Is there a gap in a qubit chain with the move 0011 ↔ 1000 ↔ 1011?

Each site of an infinite chain has the states |0⟩, |1⟩, and H = Σhᵢ, where hᵢ acts on 4 consecutive sites as P₁, the projector on
P₁: |0011⟩ − 3|1000⟩ + 2|1011⟩
Bound Δ, the infimum of the positive spectrum over all finite defects and domain walls between zero-energy states.

All bounds are rounded outwards (lower ones down, upper ones up). The percentage width comes from the printed bounds, as does the percentage after “at least”, which is rounded down.

Up to period 3, the repeating patterns on which no term acts are 0, 1, 01 and 001.

Upper bounds. H maps a finite defect in such patterns only to other shapes and positions of it, and any positive level among these is at least Δ (z is the Bloch phase per step, tried at ±1). A search of hundreds of defects for low levels gave these examples:
- …000 1 1010…, …000 101 1010… and …000 1000 0101… form a closed class, which stays in place. On it 14H = [[1,2,−3], [2,4,−6], [−3,−6,9]]. Here there are 2 zero modes, and the next level is 1.
- …0101 111… and …1010 00 111… form a closed class, which travels in steps of 2. On it 14H = [[4,2−6z⁻¹], [2−6z,10−3z−3z⁻¹]]. At z = 1 there is 1 zero mode, and the next level is 4/7.
- …000 1001100 0101… belongs to a closed class of 34 shapes, which stays in place. Here there are 13 zero modes, and the next level is at most 0.2489.
- …001001 1 000… reaches more than 1000 shapes. Keeping 3, 10, 40, 200, 1000 of them, always adding the narrowest neighbour (widths up to 7, 10, 13, 16, 19), and minimizing ⟨H²⟩/⟨H⟩, which ignores zero modes, gives Δ ≤ 0.270, 0.208, 0.171, 0.135, 0.123, the last at z = 1.

On 5 sites, h₁+h₂ splits the strings on which it acts into connected classes:
00011 01000 01011 (and 3 more with this spectrum): [[1,−3,2], [−3,9,−6], [2,−6,4]]/14, eigenvalues 0 (×2), 1

On 7 sites, h₁+h₂+h₃+h₄ has these classes:
0000011 0001000 0001011 (and 18 more with this spectrum): [[1,−3,2], [−3,9,−6], [2,−6,4]]/14, eigenvalues 0 (×2), 1
0001111 0100011 0101000 0101011 0101111 (and 3 more with this spectrum): [[1,−3,0,0,2], [−3,10,−3,2,−6], [0,−3,9,−6,0], [0,2,−6,4,0], [2,−6,0,0,4]]/14, eigenvalues 0 (×3), 11/14, 17/14
the 10 strings connected to 0010011: eigenvalues 0 (×5), 0.411, 0.826, 1, 1.17, …

Lower bounds. Let εₘ be the least nonzero level of m consecutive terms with open ends. Terms more than 3 apart commute, so their products are ≥ 0, and ‖h‖ ≤ 1. Squaring the block and adding its translates, as Knabe did, then gives Δ ≥ (mεₘ − 3²)/(m − 3), which no length below makes positive. More flexibly, a semidefinite program makes Σᵢⱼhᵢhⱼ/(m − |i − j|) − γΣhᵢ/m + Y⊗1 − 1⊗Y ≥ 0 on the block, where Y acts on the excited states of m − 1 terms, within each class of strings that they connect. Over all translates Y cancels and only distant products are missing, so H² ≥ γH and Δ ≥ γ.
m | largest matrix | εₘ ≥ | in the class of | unknowns in Y | γ | seconds
4 | 10 | 0.4107 | 0010011 | 13 | fails (≈ −0.18) | 0.04
5 | 10 | 0.4107 | 00010011 | 46 | fails (≈ −0.18) | 0.06
6 | 18 | 0.3885 | 001001111 | 142 | fails (≈ −0.18) | 0.1
7 | 34 | 0.2488 | 0010010011 | 438 | 0.0443 | 1
8 | 34 | 0.2488 | 00010010011 | 1387 | 0.0447 | 3
9 | 62 | 0.2427 | 001001001111 | 4209 | 0.0454 | 25

What mattered at m = 8. Each version of that inequality is limited by a worst block state (uncertified), whose products at distance 0, 1, … add up to about the best γ, in units of its energy. With Y = 0 it has 11, 11, ≈0, 26, 26, ≈0, 13, 13% of its energy on successive terms (averaged over degenerate states), whereas Y forces equal shares.
version | products by distance | γ
Y = 0 | 1.000, ≈0, ≈0, −1.194, ≈0, ≈0, 0.032, ≈0 | none
no products beyond distance 3 | 1.000, ≈0, ≈0, −1.178 | none
full | 1.0000, ≈0, ≈0, −1.0020, ≈0, ≈0, 0.0468, ≈0 | 0.0447

So 0.0454 ≤ Δ ≤ 0.123, a width of 63% of the upper bound. The level ε₉ exceeds Δ by at least 97%.